Bose–Hubbard model on the square tube at filling 1

Each site of the infinite square tube (four legs, joined by a ring of rungs at every step) holds any number of bosons, n = b†b. A site has 2 leg bonds and 2 rung bonds.
H = −Σ_leg K_ij − 2 Σ_rung K_ij + Σ u_i, with K_ij = b_i†b_j + h.c. and u = (5/2)n(n − 1).
Bound e, the lowest energy per site at mean density ⟨n⟩ = 1.

Bounds and percentage ranges are rounded outwards (lower ends down, upper ends up). Gaps and other percentages come from the printed numbers.

Anderson's bound writes H as a sum of overlapping cluster Hamiltonians h, each at least its lowest level. A chemical potential handles the density: replacing u by v = u + 1.4n shifts e by 1.4. Each h conserves N = Σ n, so small N can be diagonalized (levels at or near the minimum are rounded down, to certified floors). For the tail of large N, h is bounded by a sum of one-site floors, since ±K_ij ≤ n_i + n_j.
A leg bond has h = −K₁₂ + (1/6)(v₁ + v₂). On |1, 1⟩, |2, 0⟩ (symmetrized) it is [7/15, −2; −2, 1.3]. For N = 0…4 the lowest levels are 0, −0.767, −1.1597, −1.155, −0.749. For whole n the floor is (5/12)n² − (71/60)n ≥ n − 2.8 on each end, so h ≥ N − 5.6, which is at least −0.6 from N = 5 on.
A rung bond has 2 times the h of a leg bond.
So e ≥ −1.4 − 1.1597 − 2.3194 ≥ −4.880.

For the star of bonds around a site, let h be 0.59u + 0.93n at the centre, plus the mean of 0.12u + 0.57n − K over its 2 leg neighbours, plus the mean of 0.29u + 0.97n − 2K over its 2 rung neighbours. For N = 0…8 the lowest levels are 0, −0.915, −1.443, −1.747, −1.889, −1.8981, −1.786, −1.558, −1.217, and none is below −0.767 from there to N = 11. For whole n the floor is 1.475n² − 3.545n ≥ 0.7n − 2.77 on the centre, 0.15n² − 0.365n ≥ 0.7n − 1.86 on each of 2 tips and 0.3625n² − 0.8775n ≥ 0.7n − 1.705 on each of 2 tips, so h ≥ 0.7N − 9.9, which is at least −1.5 from N = 12 on. The stars add up to H with u replaced by u + 2.47n, so e ≥ −2.47 − 1.8981 ≥ −4.369.

Trial states bound e from above. The best Gutzwiller product of one-site states that was found has probabilities P(0), P(1), … ≈ 0.275, 0.487, 0.204, 0.032, 0.002, <0.001, … with |⟨b⟩| = 0.97. From its unrounded amplitudes, on-site energy 1.5731 and hopping −5.6389 give e ≤ −4.065. Products of clusters of 2 sites, holding 1/2 of the rung bonds, give −4.092. Matrix-product states of bond dimension 2, 4, 8 and 12 give −4.149, −4.170, −4.178 and −4.179.

In the table, a cluster's bonds first have equal weights within a class, each with its share of its ends. Then each u, n and bond gets its own weight. The chemical potential is optimized for every entry. Sectors up to the listed N are certified one by one, on symmetric states, which hold the lowest level by Perron–Frobenius. Gaps from the reweighted bounds to −4.179 are relative to T = 5.65, the size of the hopping energy in the matrix-product state.
clusters | sites | N ≤ | states in the largest sector | e ≥ (equal) | e ≥ (reweighted) | gap | seconds
bonds | 2, 2 | 24 | 13 | −4.879 | −4.879 | 12% | 0.1
4-rings | 4, 4 | 10 | 76 | −4.465 | −4.462 | 5.0% | 0.1
stars | 5 | 13 | 756 | −4.375 | −4.369 | 3.4% | 0.4
two 4-rings on one bond | 6, 6, 6 | 15 | 7752 | −4.354 | −4.333 | 2.7% | 3
sections 2 sites long | 8 | 19 | 42757 | −4.282 | −4.282 | 1.8% | 6

At the optimum the 8-site cluster has N = 8, and P(n) ≈ 0.255, 0.515, 0.205, 0.024, 0.001, <0.001, …, against 0.263, 0.504, 0.205, 0.027, 0.001, <0.001, … in the matrix-product state. Thus −4.282 ≤ e ≤ −4.179, and the Gutzwiller bound is too high by 2.0% to 3.9% of T.

With the hopping scaled by s, using reweighted stars:
s | e ≥ | Gutzwiller e ≤ | its largest |⟨b⟩|
1/4 | −0.423 | −0.233 | 0.76
1/2 | −1.593 | −1.354 | 0.92
3/4 | −2.952 | −2.676 | 0.95
5/4 | −5.813 | −5.489 | 0.98
3/2 | −7.272 | −6.932 | 0.98
2 | −10.217 | −9.852 | 0.99
As e is concave in s, the true hopping energy at s = 1 is at least (−10.217 + 4.179)/1 = −6.038 and at most (−4.179 + 1.593)/0.5 = −5.172.